8 repelling beads joined by 13 springs

Classical beads a to h move in three dimensions. Each of the springs ab, ah, bc, be, bf, cd, ce, ch, de, dg, dh, ef, fg has the energy r²/2, and each of the 28 pairs of beads adds 1/r³, r being their distance. Springs can cross. Enclose the lowest energy E₀.

Bounds are rounded outwards (lower ones down, upper ones up), the best c down, and energies in other dimensions up. Gaps come from the printed bounds.

For any w > 0, 1/r³ ≥ m(w) − wr²/2 with m = (5/2)(w/3)^(3/5), and equality at w = 3/r⁵. Giving each pair a weight w leaves Σ m(w) plus a quadratic form in the positions, with the matrix Ω = L − L(w), where L is the springs' graph Laplacian and L(w) that of the weights. So Ω ⪰ 0 proves E₀ ≥ Σ m(w).

Equal weights. The degrees are 2, 4, 4, 4, 4, 3, 2, 3, and det(λ − L) = λ(λ − 4)(λ² − 6λ + 6)(λ² − 8λ + 13)². Its lowest nonzero root, 1.2679, must cover the eigenvalue 8w of L(w), so w = 0.1584 (rounded down) and E₀ ≥ 11.98.

Paths. There are 13, 13, 2 pairs at graph distances D = 1, 2, 3. Try w = c/D⁵. By Cauchy–Schwarz a pair's r² is at most D times the sum of r² along a shortest path, so it loads each spring there by c/D⁴, shared equally among such paths. The loads, divided by c, are
ab dg: 1 + 3/16 + (7/10)/81 = 1.1961
bf dh: 1 + (5/2)/16 + (9/10)/81 = 1.1674
ah fg: 1 + 2/16 + (7/10)/81 = 1.1336
bc de: 1 + 2/16 + (1/5)/81 = 1.1275
ch ef: 1 + (3/2)/16 + (2/5)/81 = 1.0987
be cd: 1 + (3/2)/16 = 1.0938
ce: 1 + 1/16 + (1/5)/81 = 1.065
Loads up to 1 keep Ω ⪰ 0, so c ≈ 0.836. The unrounded c gives m ≈ 1.1614, 0.1452, 0.0430 and E₀ ≥ 17.07. Testing Ω directly allows c = 0.889, for 17.71.

Free weights. E is convex in the Gram matrix of the beads, so its minimum in 7 dimensions is easy to find, and its unrounded distances give the best w, here rounded down.
pairs | D | r | w | m
ab dg | 1 | 1.350 | 0.669 | 1.0161
ah fg | 1 | 1.329 | 0.722 | 1.0636
bc de | 1 | 1.335 | 0.706 | 1.0494
be cd | 1 | 1.273 | 0.897 | 1.2116
bf dh | 1 | 1.343 | 0.686 | 1.0315
ce | 1 | 1.229 | 1.07 | 1.3468
ch ef | 1 | 1.270 | 0.906 | 1.2188
ac eg | 2 | 1.776 | 0.169 | 0.4450
ad bg | 2 | 2.219 | 0.0558 | 0.2289
ae cg | 2 | 2.392 | 0.0382 | 0.1823
af gh | 2 | 2.371 | 0.04 | 0.1875
bd | 2 | 1.840 | 0.142 | 0.4009
bh df | 2 | 1.836 | 0.143 | 0.4026
cf eh | 2 | 2.147 | 0.0657 | 0.2525
ag | 3 | 2.786 | 0.0178 | 0.1153
fh | 3 | 2.531 | 0.0288 | 0.1539
Ω has the diagonal 0.288, 0.701, 0.148, 0.701, 0.148, 0.409, 0.288, 0.409, and exact elimination finds only the positive pivots 0.288, 0.321, 0.02, 0.272, 0.005, 0.006, 0.001. So E₀ ≥ 18.596. Weights of 14 digits (<0.01 s) give 18.609927, and with the best of 150 descents in 3D,
18.609927 ≤ E₀ ≤ 18.609928.

Relative to the upper bound, the gap is 36% with equal weights, 8.3% with paths, 4.8% with the best c and under 0.0001% with free weights. The relaxed optimum spans 3 dimensions (numerically), with Σx² = 6.28, 3.25, 2.30 along its principal axes. The best energies found in 1D (34.0629) and in 2D (19.7039) obey the same bound.